Hydrogen at the focus of a hard spheroid

Let r₁ and r₂ be the distances from z = −1.5 and z = 1.5 on the axis. An electron is kept to r₁ + r₂ < 6, with ψ = 0 on the boundary and H = −½∇² − 1/r₂, in atomic units. Enclose E, the lowest level with L_z = 0, in the 3D continuum.

Bounds are rounded outwards (lower ones down, upper ones up), as are the least and greatest ratios before they are added. Gaps come from the printed numbers.

Removing the wall gives E ≥ −1/2. The ball of radius 1.5 about the nucleus fits inside, so a local-energy bound in it gives E ≤ 0.4371. The ball of radius 4.5 contains the cavity, so a local-energy bound in it gives E ≥ −0.4923.

With ξ, η = (r₁ ± r₂)/3 and ψ = f(ξ)g(η), 2r₁r₂(H − ε)ψ/ψ = α(ξ) + β(η), where
  αf = (1 − ξ²)f″ − 2ξf′ − (4.5εξ² + 3ξ)f,
  βg = (η² − 1)g″ + 2ηg′ + (4.5εη² − 3η)g.
For positive f and g that vanish at the wall, min α + min β ≥ 0 proves E ≥ ε, and max α + max β ≤ 0 proves E ≤ ε, since (H − ε)ψ/ψ then has one sign (Barta). Put ξ = 1 + t in f and η = 1 − 2t in g, with derivatives in t from now on. When a quotient's numerator and denominator are expanded in t^j(1 − t)^(n − j), it is a weighted mean of the ratios of their coefficients.

At ε = −0.4:
  αf = −(2t + t²)f″ − (2 + 2t)f′ − (1.2 − 0.6t − 1.8t²)f, and a finite α needs f″(1) = −(4/3)f′(1),
  f = (1 − t)(6 − 4t + t²) = 6 − 10t + 5t² − t³,
  α = (12.8 + 8.4t − 4.8t² − 6.6t³ + 1.8t⁴)/(6 − 4t + t²),
  with ratios 12.8/6 ≈ 2.1333, 59.6/20 ≈ 2.9800, 97.2/25 ≈ 3.8880, 60.2/14 ≈ 4.3000, 11.6/3 ≈ 3.8667.
  βg = −(t − t²)g″ − (1 − 2t)g′ − (4.8 − 13.2t + 7.2t²)g,
  g = 17 − 46t + 59t² − 45t³ + 20t⁴ − 4t⁵,
  β = (−35.6 + 117.2t − 253.8t² + 466t³ − 614.8t⁴ + 487.2t⁵ − 196.8t⁶ + 28.8t⁷)/(17 − 46t + 59t² − 45t³ + 20t⁴ − 4t⁵),
  with ratios −35.6/17 ≈ −2.0941, −132/73 ≈ −1.8082, −298.2/140 ≈ −2.1300, −291/155 ≈ −1.8774, −190.8/105 ≈ −1.8171, −88.8/43 ≈ −2.0651, −17.8/10 ≈ −1.7800, −1.8/1 ≈ −1.8000.
Since 2.133 − 2.130 > 0, E ≥ −0.4.

At ε = −0.1:
  αf = −(2t + t²)f″ − (2 + 2t)f′ − (2.55 + 2.1t − 0.45t²)f,
  f = (1 − t)(6 − 4t + t²) = 6 − 10t + 5t² − t³,
  α = (4.7 − 2.4t − 3.45t² − 3.9t³ + 0.45t⁴)/(6 − 4t + t²),
  with ratios 4.7/6 ≈ 0.783, 16.4/20 ≈ 0.820, 17.55/25 ≈ 0.702, 0.8/14 ≈ 0.057, −4.6/3 ≈ −1.533.
  βg = −(t − t²)g″ − (1 − 2t)g′ − (3.45 − 7.8t + 1.8t²)g,
  g = 14 − 28t + 22t² − 8t³ + t⁴,
  β = (−20.3 + 61.8t − 115.5t² + 137.6t³ − 85.45t⁴ + 22.2t⁵ − 1.8t⁶)/(14 − 28t + 22t² − 8t³ + t⁴),
  with ratios −20.3/14 ≈ −1.450, −60/56 ≈ −1.071, −111/92 ≈ −1.207, −112.4/80 ≈ −1.405, −52.15/39 ≈ −1.337, −10.7/10 ≈ −1.070, −1.45/1 ≈ −1.450.
Since 0.82 − 1.07 < 0, E ≤ −0.1.

Polynomials fitted to flatten α and β do better, and are checked exactly. Numerical solutions guide the fits and each ε. The ranges are taken at ε ≈ E, and gaps are relative to the free level's binding 1/2. Degrees 2 and 3 gave no enclosure.
degree | range of α | range of β | lower | upper | relative gap | seconds
4 | 0.073 | 0.081 | −0.261 | −0.220 | 0.082 | 0.1
6 | 2.9e-4 | 0.0010 | −0.23506 | −0.23474 | 6.4e-4 | 0.1
8 | 5.1e-7 | 6.7e-6 | −0.2348874 | −0.2348856 | 3.6e-6 | 0.1
11 | 1.4e-11 | 1.3e-9 | −0.23488642910 | −0.23488642877 | 6.6e-10 | 0.2
α and β approach the separation constants 1.614 and −1.614 (uncertified).

Scaling the wall and both foci together:
focus's z | lower | upper
1.05 | 0.22265 | 0.22266
1.35 | −0.13817 | −0.13816
1.5 | −0.23489 | −0.23488
2.1 | −0.41388 | −0.41387